Casimir bounds for Mn₅ as a square pyramid

All 5 sites are Mn³⁺ (s = 2). H = Σ J Sᵢ·Sⱼ over 8 bonds (model values, cm⁻¹):
J = 10 on 1–2, 1–4, 2–3, 3–4
J = −4 on 1–5, 2–5, 3–5, 4–5
Bound E₀, the lowest of its 3125 energies, by splitting H into solvable pieces.

Bounds are rounded outwards (lower ones down, upper ones up). Gaps come from the printed bounds.

If H is a sum of pieces, E₀ is at least the sum of their lowest eigenvalues. S(A) sums the spins on the sites A, so S(A)² = Σ s(s+1) + 2Σ Sᵢ·Sⱼ. Two such spins of sizes a and b, coupled to c (written a ⊗ b → c), have S(A)·S(B) = [c(c+1) − a(a+1) − b(b+1)]/2. Images are under the 8 symmetries generated by (2 4) and (1 2)(3 4).

Minimizing each bond, E₀ ≥ −4×10×2×(2 + 1) − 4×4×2×2 = −304. That would need S₁·S(2,4) = −2×6 = −12, below its minimum −10.

A star is a site with some of its neighbours. A linear program shares the couplings among stars:
  5 S₁·S(2,4) ≥ −5×2×(4 + 1) = −50; likewise S₂·S(1,3), S₃·S(2,4) and S₄·S(1,3)
  −4 S₁·S₅ ≥ −4×2×2 = −16; likewise S₂·S₅, S₃·S₅ and S₄·S₅
Pairs in several pieces get their full J: 2×5 = 10 on 1–2 (and pairs equivalent by symmetry). So E₀ ≥ −4×50 − 4×16 = −264. Triangles such as S(1,2,5)² gain nothing. Bicliques such as S(1,3)·S(2,4,5) gain nothing.

S(A)², S(B)² and S(A)·S(B) commute, so mixed pieces are solvable too, bonded or not:
  −4 S₅·S(1,2,3,4) + 4 S(1,2,3,4)² is least at 2 ⊗ 1 → 3: −4×2 + 4×2 = 0
  S₁·S(2,4) − 2 S(2,4)² is least at 2 ⊗ 4 → 2: (−10) − 2×20 = −50 [4 images]
Pairs in several pieces get their full J: 8 + 2×1 = 10 on 1–2; 8 − 2×4 = 0 on 1–3 (and pairs equivalent by symmetry). So E₀ ≥ −4×50 = −200.

Any state's mean energy bounds E₀ from above. A collinear state with 2, 4 down frustrates 2–5, 4–5 and gives −4×40 − 2×16 + 2×16 = −160. In a coupled state Sᵢ acts as gᵢS(A) (projection theorem), with g = 1 at first. Joining A to B adds the energy K times the product S(A)·S(B), where K = Σ J gᵢgⱼ over the bonds between them:
  Align S(1,3) to 4: g = 1/2.
  Align S(2,4) to 4: g = 1/2.
  S(1,3) with S(2,4), 4 ⊗ 4 → 0: product (0 − 20 − 20)/2 = −20, K = 4×10×(1/2)×(1/2) = 10, energy −200.
So E₀ ≤ −200, with S = 2 carried by S₅.

method | certified E₀ | relative gap to −200.00
8 bonds | ≥ −304.00 | 52%
+ 27 stars | ≥ −264.00 | 32%
+ 4 triangles | ≥ −264.00 | 32%
+ 7 bicliques | ≥ −264.00 | 32%
5 pieces as above | ≥ −200.00 | 0
SDP, ⟨O†O⟩ ≥ 0 for O linear in the spins (3 moments, <0.1 s) | ≥ −244.81 | 22%
SDP, O quadratic (16 moments, <0.1 s) | ≥ −200.46 | 0.23%
collinear | ≤ −160.00 | 20%
coupled | ≤ −200.00 | 0

The bounds meet: E₀ = −200 cm⁻¹ exactly, and the coupled state minimizes every piece of the last split at once.